Effective mass along ∇z from the ground state's density, in a base-centred orthorhombic lattice with space group Aea2

In the infinite continuum, H = −∇² + (∇²√ρ)/√ρ has ground state √ρ, where

ρ = 1 − 0.35 C₁ − 0.35 C₂ − 0.7 C₃
C₁ = cos x cos y cos z
C₂ = cos x cos y sin z
C₃ = sin 2x sin y cos z

The coordinates are the phases of the reciprocal basis vectors, in which ∇² = ∂x² + 1.5∂y² + 2∂z². For small k along ∇z the lowest band is φ|k|². Bound φ = m/m*, which is also a mean-field condensate's superfluid fraction at this density.

Bounds are rounded outwards (lower ones down, upper ones up). Percentages come from the printed numbers.

For periodic u, the state √ρ exp(iκ(z + u)) has energy κ²J, where J = ⟨ρ|∇(z + u)|²⟩ is a mean over the cell. The best u is exact to order κ², so φ = min J/2. Subdividing the cell proves 0.25 ≤ ρ ≤ 1.75, so φ ≥ 0.25. By Cauchy–Schwarz, any conserved current also gives a lower bound. A uniform one gives φ ≥ 1/⟨1/ρ⟩ ≥ 0.88, and straight streamlines (Leggett) the mean of each line's harmonic mean, φ ≥ 0.89. At fixed z, ρ averages to 1, so no u(z) improves on φ ≤ 1.

Any u has a residual r = ∇·ρ∇(z + u), and correcting it would lower J by exactly ⟨r (−∇·ρ∇)⁻¹ r⟩. Replacing ρ there by its extremes puts the minimum between J − R/0.25 and J − R/1.75, where R = ⟨r (−∇²)⁻¹ r⟩. These 22 waves are needed, with −∇²f = tf:

wave | t | mean square
f₁ = cos x cos y cos z | 4.5 | 1/8
f₂ = cos x cos y sin z | 4.5 | 1/8
f₃ = sin 2x sin y sin z | 7.5 | 1/8
f₄ = cos 2x | 4 | 1/2
f₅ = cos 2y | 6 | 1/2
f₆ = sin x sin 2y | 7 | 1/4
f₇ = cos 2z | 8 | 1/2
f₈ = sin 2z | 8 | 1/2
f₉ = cos 2x cos 2y | 10 | 1/4
f₁₀ = cos 2x cos 2z | 12 | 1/4
f₁₁ = cos 2x sin 2z | 12 | 1/4
f₁₂ = cos 2y cos 2z | 14 | 1/4
f₁₃ = cos 2y sin 2z | 14 | 1/4
f₁₄ = sin 3x sin 2y | 15 | 1/4
f₁₅ = sin x sin 2y cos 2z | 15 | 1/8
f₁₆ = sin x sin 2y sin 2z | 15 | 1/8
f₁₇ = cos 2x cos 2y cos 2z | 18 | 1/8
f₁₈ = cos 2x cos 2y sin 2z | 18 | 1/8
f₁₉ = sin 3x sin 2y cos 2z | 23 | 1/8
f₂₀ = sin 3x sin 2y sin 2z | 23 | 1/8
f₂₁ = cos 4x sin 2z | 24 | 1/4
f₂₂ = cos 4x cos 2y sin 2z | 30 | 1/8

∇z·∇C₁ = −2 f₂, ∇z·∇C₂ = 2 f₁ and ∇z·∇C₃ = −2 f₃. So u = 0 has r = −0.7 f₁ + 0.7 f₂ + 1.4 f₃ and R = 0.7²×(1/8)/4.5 + 0.7²×(1/8)/4.5 + 1.4²×(1/8)/7.5 ≈ 0.05989, giving 0.880 ≤ φ ≤ 0.983, which gains nothing from below. Next vary u in f₁, f₂ and f₃.

−∇·(C₁∇f₁) = (1/4) f₄ + (3/8) f₅ + (1/2) f₇ + (5/8) f₉ + (3/4) f₁₀ + (7/8) f₁₂ + (9/8) f₁₇
−∇·(C₂∇f₁) = (1/2) f₈ + (3/4) f₁₁ + (7/8) f₁₃ + (9/8) f₁₈
−∇·(C₃∇f₁) = (1/4) f₆ + (3/4) f₁₄ + (3/4) f₁₅ + (5/4) f₁₉
−∇·(C₁∇f₂) = (1/2) f₈ + (3/4) f₁₁ + (7/8) f₁₃ + (9/8) f₁₈
−∇·(C₂∇f₂) = (1/4) f₄ + (3/8) f₅ − (1/2) f₇ + (5/8) f₉ − (3/4) f₁₀ − (7/8) f₁₂ − (9/8) f₁₇
−∇·(C₃∇f₂) = (3/4) f₁₆ + (5/4) f₂₀
−∇·(C₁∇f₃) = (9/8) f₁₆ + (13/8) f₂₀
−∇·(C₂∇f₃) = (5/8) f₆ + (9/8) f₁₄ − (9/8) f₁₅ − (13/8) f₁₉
−∇·(C₃∇f₃) = (1/2) f₈ − (7/8) f₁₃ − (3/2) f₂₁ + (15/8) f₂₂

With coefficients c₁, c₂ and c₃, J = 2 + 0.175 c₁ − 0.175 c₂ − 0.35 c₃ + 0.5625 c₁² + 0.5625 c₂² + 0.9375 c₃². Near its minimum, u = −0.16 f₁ + 0.16 f₂ + 0.19 f₃ has J ≈ 1.94014 and
r = 0.02 f₁ − 0.02 f₂ − 0.025 f₃ + 0.0135625 f₆ − 0.056 f₇ + 0.0665 f₈ − 0.084 f₁₀ − 0.098 f₁₂ − 0.116375 f₁₃ − 0.0091875 f₁₄ − 0.1588125 f₁₅ + 0.1588125 f₁₆ − 0.126 f₁₇ − 0.2480625 f₁₉ + 0.2480625 f₂₀ − 0.1995 f₂₁ + 0.249375 f₂₂.
Then R ≈ 0.00295 (its largest parts being 14% from f₂₁, 11% from f₂₀ and 11% from f₁₉), so 0.9641 ≤ φ ≤ 0.9693. The best u has the symmetry of ∇z·∇ρ, and all such waves up to a cutoff give:

symmetrized waves in u | J/2 ≤ | φ ≥ | φ ≤ | width/(1 − φ) | time
7 with t ≤ 7.5 | 0.9701 | 0.9644 | 0.9693 | 16% | 0.8 ms
19 with t ≤ 15 | 0.9694 | 0.9662 | 0.9690 | 8.9% | 0.8 ms
46 with t ≤ 28.5 | 0.96867 | 0.96786 | 0.96855 | 2.2% | 1 ms
103 with t ≤ 48 | 0.968451 | 0.968351 | 0.968437 | 0.27% | 2 ms
229 with t ≤ 82 | 0.9684205 | 0.9684125 | 0.9684193 | 0.022% | 4 ms
479 with t ≤ 135.5 | 0.96841769 | 0.96841710 | 0.96841761 | 0.0016% | 13 ms

So 1.03261236 ≤ m*/m ≤ 1.03261292. Second order in ρ − 1 gives 1 − 0.05989/2, which is provably too high, by about 5.2% of 1 − φ. Along ∇x, φ lies in [0.9577, 0.9578], so that direction is heavier. Along ∇y, φ lies in [0.9760, 0.9761], so that direction is lighter.

Changing the modulation gives:

ρ | second order | certified φ
1 − 0.175 C₁ − 0.175 C₂ − 0.35 C₃ | 0.9925 | [0.9924, 0.9925]
1 − 0.35 C₂ − 0.7 C₃ | 0.9769 | [0.9758, 0.9759]
1 − 0.35 C₁ − 0.7 C₃ | 0.9769 | [0.9757, 0.9758]
1 − 0.35 C₁ − 0.35 C₂ | 0.9864 | [0.9860, 0.9861]